16 strictly correlated electrons in a harmonic dot

In the continuous plane, 16 electrons have the angle-averaged density ρ of oscillator orbitals of unit length. By radial nodes and angular momentum, the occupations are 2 in (0, 0), 4 in (0, 1), 4 in (0, 2), 2 in (1, 0) and 4 in (0, 3). Pairs at distance d repel with w = 1/d. V is the least mean repulsion of any plan, a joint distribution of the 16 positions with density ρ.

Bounds on V are rounded outwards (lower ones down, upper ones up), and percentages come from the printed numbers unless stated otherwise.

A first bound uses only ∫r²ρ = 2·1 + 4·2 + 4·3 + 2·3 + 4·4 = 44. As Σ_{i<j} d² = 16Σ|r_i|² − |Σr_i|², the mean d² of the 120 pairs is at most (2/15)·44 ≈ 5.87, and since w is falling and convex in d², V is at least 120 times w at that d²: V ≥ 49.5.

Upper bounds. The mean number N(r) within r is 1, 2, … at r = 0.529, 0.774, 0.960, 1.11, 1.24, 1.35, 1.45, 1.55, 1.65, 1.75, 1.85, 1.97, 2.09, 2.25, 2.48. Cut ρ into 1600 thin annuli of equal weight, deal them into 100 equally likely configurations, optimize each one's angles and rotate it at random. Placing electrons at N(r) = t, 1 + t, 2 + t, … for 0 < t < 1 gives V ≤ 65.208, the zigzag t, 2 − t, 2 + t, 4 − t, 4 + t, … gives 65.123, and annealing the deal gives 65.049 (8 s).

Lower bounds. Suppose w ≥ g = u(r) + u(r′) + Σ_{l≤L} K_l(r, r′) cos lθ at all radii and mutual angles θ, where each kernel K_l is positive semidefinite. Summed over all pairs and self-pairs, its term is a sum of squared multipole moments, which average at least those of ρ (zero for l > 0). So V ≥ 15∫ρu + ½∬ρρK₀ − ½Σ∫ρK_l(r, r). A semidefinite program finds g in 20 radial splines, and interval arithmetic checks it everywhere, lowering it slightly where needed. Gaps to the best plan are relative to its repulsion:
L | unknowns | V ≥ | gap | time | g at r = r′ = 1.6
0 | 210 | 42.875 | 34% | 6 s | 0.312
1 | 420 | 55.550 | 15% | 9 s | 0.441 + 0.193 cos θ
2 | 630 | 60.683 | 6.7% | 8 s | 0.517 + 0.303 cos θ + 0.099 cos 2θ
3 | 840 | 63.059 | 3.1% | 10 s | 0.570 + 0.388 cos θ + 0.169 cos 2θ + 0.061 cos 3θ
4 | 1050 | 64.181 | 1.3% | 10 s | 0.607 + 0.446 cos θ + 0.216 cos 2θ + 0.100 cos 3θ + 0.035 cos 4θ
6 | 1470 | 64.923 | 0.19% | 13 s | 0.654 + 0.523 cos θ + 0.281 cos 2θ + 0.153 cos 3θ + 0.079 cos 4θ + 0.036 cos 5θ + 0.011 cos 6θ
8 | 1890 | 65.000 | 0.075% | 20 s | 0.670 + 0.552 cos θ + 0.305 cos 2θ + 0.174 cos 3θ + 0.096 cos 4θ + 0.050 cos 5θ + 0.022 cos 6θ + 0.008 cos 7θ + 0.002 cos 8θ
12 | 2730 | 65.002 | 0.072% | 52 s | 0.670 + 0.551 cos θ + 0.305 cos 2θ + 0.174 cos 3θ + 0.096 cos 4θ + 0.049 cos 5θ + 0.022 cos 6θ + 0.008 cos 7θ + 0.002 cos 8θ
Terms of g under 0.0005 in size are left out.

So 65.002 ≤ V ≤ 65.049. What follows is uncertified. In the best plan, multipole fluctuations account for 5% of the unrounded gap (l = 0), 3% (l = 1), 3% (l = 2), 4% (l = 3), 2% (l = 4), 5% (l = 5) and 3% (l = 6). The rest is any other l, w − g on the plan's pairs, and discretization.

The bound's derivative approximates the Kantorovich potential v = δV/δρ; a trap −v would balance the repulsion. The last three columns are averages over the best plan, for an electron at r and for the count within r:
r | N(r) | ρ | v − v(2.9) | r² × outward force | distance to nearest neighbour | count's variance
0.23 | 0.21 | 1.2 | 5.84 | 0.03 | 1.0 | 0.2
0.4 | 0.60 | 1.1 | 5.74 | 0.11 | 1.0 | 0.2
0.82 | 2.23 | 0.98 | 5.29 | 0.98 | 1.0 | 0.5
1.1 | 3.93 | 1.0 | 4.82 | 2.37 | 0.99 | 0.7
1.3 | 5.55 | 1.1 | 4.38 | 4.12 | 1.0 | 0.3
1.5 | 7.47 | 1.1 | 3.84 | 6.62 | 0.98 | 1.0
1.6 | 8.48 | 1.0 | 3.54 | 8.02 | 1.0 | 0.6
1.8 | 10.50 | 0.86 | 2.90 | 10.45 | 1.0 | 1.1
2 | 12.29 | 0.65 | 2.26 | 12.59 | 1.1 | 0.5
2.2 | 13.71 | 0.44 | 1.66 | 13.99 | 1.1 | 0.3
2.6 | 15.33 | 0.14 | 0.622 | 15.36 | 1.3 | 0.2
2.9 | 15.79 | 0.048 | 0 | 15.80 | 1.5 | 0.2

How closely the rounded series for g follow w at r = r′ = 1.6 (rounded and not yet lowered, they can slightly exceed it):
θ | w | L = 1 | L = 2 | L = 4 | L = 12
15° | 2.394 | 0.627 | 0.895 | 1.313 | 1.647
30° | 1.207 | 0.608 | 0.829 | 1.084 | 1.179
45° | 0.817 | 0.577 | 0.731 | 0.817 | 0.814
60° | 0.625 | 0.538 | 0.619 | 0.605 | 0.621
75° | 0.513 | 0.491 | 0.510 | 0.482 | 0.512
90° | 0.442 | 0.441 | 0.418 | 0.426 | 0.441
105° | 0.394 | 0.391 | 0.353 | 0.393 | 0.394
120° | 0.361 | 0.345 | 0.316 | 0.359 | 0.361
150° | 0.324 | 0.274 | 0.304 | 0.311 | 0.324
180° | 0.312 | 0.248 | 0.313 | 0.312 | 0.313

Each program's dual is a relaxed pair distribution. In any plan 16 + 2⟨Σ_{i<j} cos lθ⟩ is a mean square, but these distributions need to keep it nonnegative only for l ≤ L:
l | L = 1 | L = 2 | L = 4 | L = 12 | plan
1 | 0.3 | 0.1 | 0.4 | 0.2 | 0.2
2 | −218 | 1.4 | 0.6 | 1.4 | 1.6
3 | 60 | −207 | 1.0 | 0.7 | 0.5
4 | 235 | 70 | 7 | 1.6 | 2.3
5 | −53 | 39 | −157 | 12 | 11
6 | −181 | 208 | 88 | 8 | 7